Free energy of the Ising antiferromagnet on the square lattice with axial second neighbours

The infinite square lattice with axial second neighbours has a site at each integer (x,y). Bonds join sites that differ by (1,0), (0,1) or (2,0). Each site has a spin + or −, and δᵢⱼ is 1 for equal spins and 0 otherwise. The Boltzmann weight has a factor (5/6)^δᵢⱼ for each bond. Up to a shift of the energy's zero, that is H = −ΣJσᵢσⱼ with βJ = −0.091. Z sums these weights on a box of N sites with free boundaries. Bound p = lim (ln Z)/N, which is −βf per site.

Bounds are rounded outwards (lower ones down, upper ones up). Gaps and percentages come from the printed numbers.

The best product state found is uniform. By Gibbs–Bogoliubov, p is at least any state's entropy plus its mean log weight, here ln 2 + (3/2) ln(5/6), so p ≥ 0.4196.

Order the sites by y, then x, and write the weight as a product of one factor W per site, which depends on that site and on a few earlier ones, its shield. Summing over the last site turns its W into a number R(shield), and so on backwards, so each site multiplies Z by between min R and max R. Moving a positive factor from some sites in one W to their translates in another leaves p unchanged, and can make R more even. Site 0 is the origin, and its shield is the first k of 1, 2, … = (−1,0), (−2,0), (0,−1), (2,−1), (1,−1), (3,−1), (4,−1), (5,−1), (−3,0), (6,−1), (−4,0), (7,−1), (−5,0). Shield states are listed up to reversing all spins.

With nothing moved, only the sites that interact with site 0 matter.
W = (5/6)^(δ₀₁ + δ₀₂ + δ₀₃), so R(+++) = 125/216 + 1 = 341/216, R(++−) = R(+−+) = R(+−−) = 25/36 + 5/6 = 55/36.
Hence 55/36 ≤ e^p ≤ 341/216, and 0.423 ≤ p ≤ 0.457.

At k = 4, move factors from 1,2 to 0,1 and 2,3 to 0,4.
W = (5/6)^(δ₀₁ + δ₀₂ + δ₀₃) · (61/60)^(δ₀₁ − δ₁₂) · (57/56)^(δ₀₄ − δ₂₃), so R(++++) = 1.545, R(+++−) = 1.552, R(++−+) = 0.707 + 0.820 = 1.527, R(++−−) = 1.529, R(+−++) = 1.552, R(+−+−) = 0.706 + 0.848 = 1.554, R(+−−+) = 1.529, R(+−−−) = 1.527.
Hence, rounding outwards, 1.526 ≤ e^p ≤ 1.555, and 0.422 ≤ p ≤ 0.442.

At k = 5, move factors from 1,2 to 0,1; 1,3 to 0,5 and 2,3 to 0,4.
W = (5/6)^(δ₀₁ + δ₀₂ + δ₀₃) · (66/65)^(δ₀₁ + δ₀₄ + δ₀₅ − δ₁₂ − δ₁₃ − δ₂₃), so R(+++++) = 0.5787 + 0.9552 = 1.5339, R(++++−) = R(+++−+) = 1.5399, R(+++−−) = 0.5613 + 0.9848 = 1.5461, R(++−++) = R(+−+++) = 1.5367, R(++−−−) = R(+−+−−) = R(+−−+−) = R(+−−−+) = 1.5406, R(+−−++) = 1.5431, and otherwise R = 1.5385.
Hence, rounding outwards, 1.5339 ≤ e^p ≤ 1.5462, and 0.4278 ≤ p ≤ 0.4359.

Next, arbitrary moved factors are optimized for each side separately, the lower one by a local search. The upper bound is then the Markov entropy decomposition, which replaces the entropy per site by that of a site given its shield. Gaps are relative to Δ = p − 0.4197, the gain over uniformly random states, which is 0.0118 at the midpoint of the best bounds.
k | shield states | p ≥ | p ≤ | gap/Δ | time
3 | 4 | 0.423 | 0.440 | 144% | 0.07 s
4 | 8 | 0.423 | 0.438 | 127% | 0.06 s
5 | 16 | 0.4302 | 0.4328 | 22% | 0.05 s
6 | 32 | 0.4309 | 0.4322 | 11% | 0.05 s
7 | 64 | 0.43136 | 0.43170 | 2.9% | 0.07 s
9 | 256 | 0.43147 | 0.43159 | 1.0% | 0.1 s
11 | 1,024 | 0.431513 | 0.431551 | 0.32% | 0.4 s
13 | 4,096 | 0.4315283 | 0.4315362 | 0.067% | 8 s

Adding (1,−1) at k = 5 divides the gap by 5.8. The Bethe approximation, 0.43211, lies 4.9% of Δ above the best upper bound. At k = 9, the upper bound is 0.457 with nothing moved, no better with one-site factors, 0.43160 with pairs, no better with triples and 0.43159 with four-site factors, as with all factors.

The local distribution that attains the k = 13 upper bound has, uncertified, ⟨δᵢⱼ⟩ = 0.457, against 0.500 in the product state. With the weight (5/6)^(δᵢⱼ) changed to w^(δᵢⱼ), the bounds on p are these.
w | product state ≥ | k = 9 ≥ | k = 9 ≤
3/5 | −0.074 | 0.0130 | 0.0190
3/4 | 0.261 | 0.29027 | 0.29092
4/5 | 0.358 | 0.37593 | 0.37619
5/6 | 0.419 | 0.43147 | 0.43159
7/8 | 0.492 | 0.499269 | 0.499304
10/11 | 0.550 | 0.5534885 | 0.5534977
11/10 | 0.836 | 0.839636 | 0.839650